Delsarte–Yudin bounds for 115 particles on the sphere S⁴ with the long-range repulsion −r^(3/2)

N = 115 classical particles lie on the unit sphere in ℝ⁵, and r is the chord between two. The energy E sums −r^(3/2) over all 6555 pairs, and E₀ is its minimum.

Bounds are rounded outwards (lower ones down, upper ones up). Gaps come from the printed bounds, and shares of the gap are rounded so that they add up.

With t = x·y = 1 − r²/2, a pair has f(t) = −(2 − 2t)^(3/4). The zonal polynomials of S⁴ are P₁ = t, P₂ = (5t² − 1)/4, P₃ = (7t³ − 3t)/4, P₄ = (21t⁴ − 14t² + 1)/8, P₅ = (33t⁵ − 30t³ + 5t)/8, P₆ = (429t⁶ − 495t⁴ + 135t² − 5)/64, … By the addition theorem, each structure factor S_k = 1 + (2/115) Σ_pairs P_k(t) is a sum of squares. For h = Σ c_k P_k,
E = 6612.5 c₀ − 57.5 h(1) + Σ_pairs (f − h) + 57.5 Σ_(k≥1) c_k S_k,
so E₀ ≥ 6612.5 c₀ − 57.5 h(1) if h ≤ f and c₁, c₂, … ≥ 0.

Where should h touch f? The uniform moments are ⟨t^j⟩ = 0, 1/5, 0, 3/35, 0, 1/21, 0, 1/33, 0, … If S₁ to S_m vanished, a particle's 114 partners would have Σ t^j = 115⟨t^j⟩ − 1 = −1, 22, −1, 62/7, −1, 94/21, −1, 82/33, −1, … up to j = m. Rule m, the Gauss or Radau quadrature for these sums, puts w partners at each root t of a polynomial. As f's derivatives are nonnegative, its Hermite interpolant there is an h ≤ f. Each has c_k ≥ 0, and proves E₀ ≥ 57.5 Σ w f. The last column is the rule's own 1 + Σ w P_(m+1)(t), which no real configuration can make negative. All entries are calculated from the unrounded t and w.
m | polynomial | t (w) | f(t) | lower bound | S_(m+1)
1 | 114t + 1 | −0.009 (114) | −1.693 | −11097 | −27
2 | (t + 1)(113t − 21) | −1 (18.71), 0.186 (95.29) | −2.828, −1.441 | −10940.9 | −30
3 | 109t² + 4t − 21 | −0.458 (55.76), 0.421 (58.24) | −2.231, −1.116 | −10891.6 | −12
4 | (t + 1)(147t² − 34t − 21) | −1 (5.46), −0.280 (64.5), 0.511 (44.04) | −2.828, −2.023, −0.9836 | −10883.41 | −13
5 | 133t³ + 14t² − 53t − 2 | −0.668 (25), −0.037 (59.14), 0.600 (29.85) | −2.468, −1.729, −0.8454 | −10879.57 | −5.7
6 | (t + 1)(357t³ − 63t² − 119t + 9) | −1 (2.05), −0.535 (34.31), 0.074 (53.41), 0.637 (24.24) | −2.828, −2.319, −1.588, −0.7859 | −10878.704 | −4.9
7 | 273t⁴ + 84t³ − 154t² − 28t + 9 | −0.790 (10.97), −0.357 (38.19), 0.176 (44.6), 0.663 (20.25) | −2.603, −2.114, −1.454, −0.7436 | −10878.372 | −0.89
8 | (t + 1)(297t⁴ + 60t³ − 162t² − 20t + 9) | −1 (0.51), −0.741 (13.3), −0.319 (37.65), 0.192 (42.78), 0.666 (19.76) | −2.828, −2.549, −2.070, −1.433, −0.7387 | −10878.348 | 3.5
At m = 9, 66t⁵ + 231t⁴ + 24t³ − 126t² − 18t + 7 has a root outside (−1, 1). Rule 8 has S₁₀ = 5.6, S₁₁ = −2.8, S₁₂ = −0.87, S₁₃ = 1.6, S₁₄ = 1.5.

For an explicit h of degree 5, round the nodes to −0.7, −0.7, 0, 0, 0.6, 0.6 (doubled where h is tangent). Calculated unrounded and shown to 6 decimals, f's divided differences are
order 0: −2.503855, −2.503855, −1.681793, −1.681793, −0.845897, −0.845897
order 1: 1.104642, 1.174375, 1.261345, 1.39316, 1.586057
order 2: 0.099618, 0.124243, 0.219692, 0.321495
order 3: 0.035178, 0.073422, 0.169673
order 4: 0.029419, 0.074039
order 5: 0.034323
h = −2.503855 + 1.104642(t + 0.7) + 0.099618(t + 0.7)² + 0.035178(t + 0.7)²t + 0.029419(t + 0.7)²t² + 0.034323(t + 0.7)²t²(t − 0.6)
= −1.681793 + 1.261345t + 0.153192t² + 0.064351t³ + 0.056877t⁴ + 0.034323t⁵
= −1.646279 + 1.297096 P₁ + 0.152888 P₂ + 0.054602 P₃ + 0.021667 P₄ + 0.008321 P₅.
Here f − h = (t + 0.7)²t²(t − 0.6)² f⁽⁶⁾(ξ)/720 ≥ 0, h(1) = −0.111705 and E₀ ≥ −10879.6.

Rule 8 violates S₁₁ ≥ 0. Linear programs go further, with h ≤ f proved in interval arithmetic.
degree | k > 8 held at S_k ≈ 0 | nearest shells t (w) with w ≥ 0.01, uncertified | lower bound | next S_k ≤ −0.002 (k ≤ 26) | seconds
11 | 11 | −0.263 (31.7), 0.202 (41.05), 0.667 (19.56) | −10878.342 | S₁₂ = −1.8 | 0.07
12 | 11, 12 | −0.162 (22.9), 0.217 (38.13), 0.668 (19.33) | −10878.3366 | S₁₃ = −1.3 | 0.07
13 | 11, 12, 13 | −0.02 (20.13), 0.248 (31.43), 0.671 (18.88) | −10878.3241 | S₁₈ = −0.16 | 0.08
18 | 11, 12, 13, 18 | −0.027 (20.17), 0.247 (31.82), 0.671 (18.89) | −10878.3240 | S₂₁ = −0.16 | 0.1
26 | 11, 12, 13, 21 | −0.019 (19.81), 0.248 (31.45), 0.671 (18.88) | −10878.3239 | – | 0.1

The best of 83 numerical descents has, numerically, 115 inequivalent sites, with t from −0.948 to 0.764. Its verified energy gives −10878.3239 ≤ E₀ ≤ −10878.2413. Random positions average −10787.11, so the correlation energy (the amount that the upper bound saves) is 91.13. Relative to the correlation energy, the gap is 240% at degree 1, 69% at 2, 15% at 3, 5.7% at 4, 1.5% at 5, 0.51% at 6, 0.14% at 7, 0.12% at 8, 0.11% at 11, 0.10% at 12, 0.091% at 13, 0.091% at 18 and 0.091% at 26.

Of the remaining gap of 0.0826, Σ (f − h) supplies 57.2% (all shares are uncertified, and from unrounded values). Here the trial's pairs are assigned to the relaxed optimum's nearest shell in t:
r | partners, relaxed | partners, trial | share of gap
0.811 | 18.9 | 19.7 | 45.5%
1.227 | 31.4 | 29.65 | 6.4%
1.427 | 19.8 | 20.43 | 0.4%
1.606 | 4.88 | 11.6 | under 0.1%
1.660 | 24.6 | 16.9 | 0.1%
1.809 | 8.26 | 9.83 | 0.3%
1.917 | 6.13 | 5.88 | 4.5%
The S_k supply 42.8%, with 9.7% from those that the next table leaves out. Forbidding P_k at degree 26 adds the last column to the relative gap. A 0 means zero within the solvers' tolerance.
k | c_k | relaxed S_k | trial S_k | share of gap | loss
1 | 1.30 | 0 | 4.7×10⁻¹¹ | under 0.1% | 5000%
2 | 0.156 | 0 | 3.4×10⁻⁶ | under 0.1% | 194%
6 | 0.00523 | 0 | 0.014 | 5.1% | 1.2%
7 | 0.00170 | 0 | 0.068 | 8.0% | 0.32%
8 | 0 | 0.28 | 1.1 | 0% | 0
9 | 0 | 4.1 | 3.2 | 0% | 0
10 | 0 | 2.5 | 1.6 | 0% | 0
11 | 0.000392 | 0 | 0.49 | 13.5% | 0.020%
13 | 0.000195 | 0 | 0.48 | 6.5% | 0.014%

No slack term can exceed the gap, so a ground state has every r ≥ 0.01 (by interval bounds on the last f − h; the trial's least is 0.687) and S₁ ≤ 0.0826/(57.5c₁) ≤ 0.0012, or |Σx| ≤ 0.38.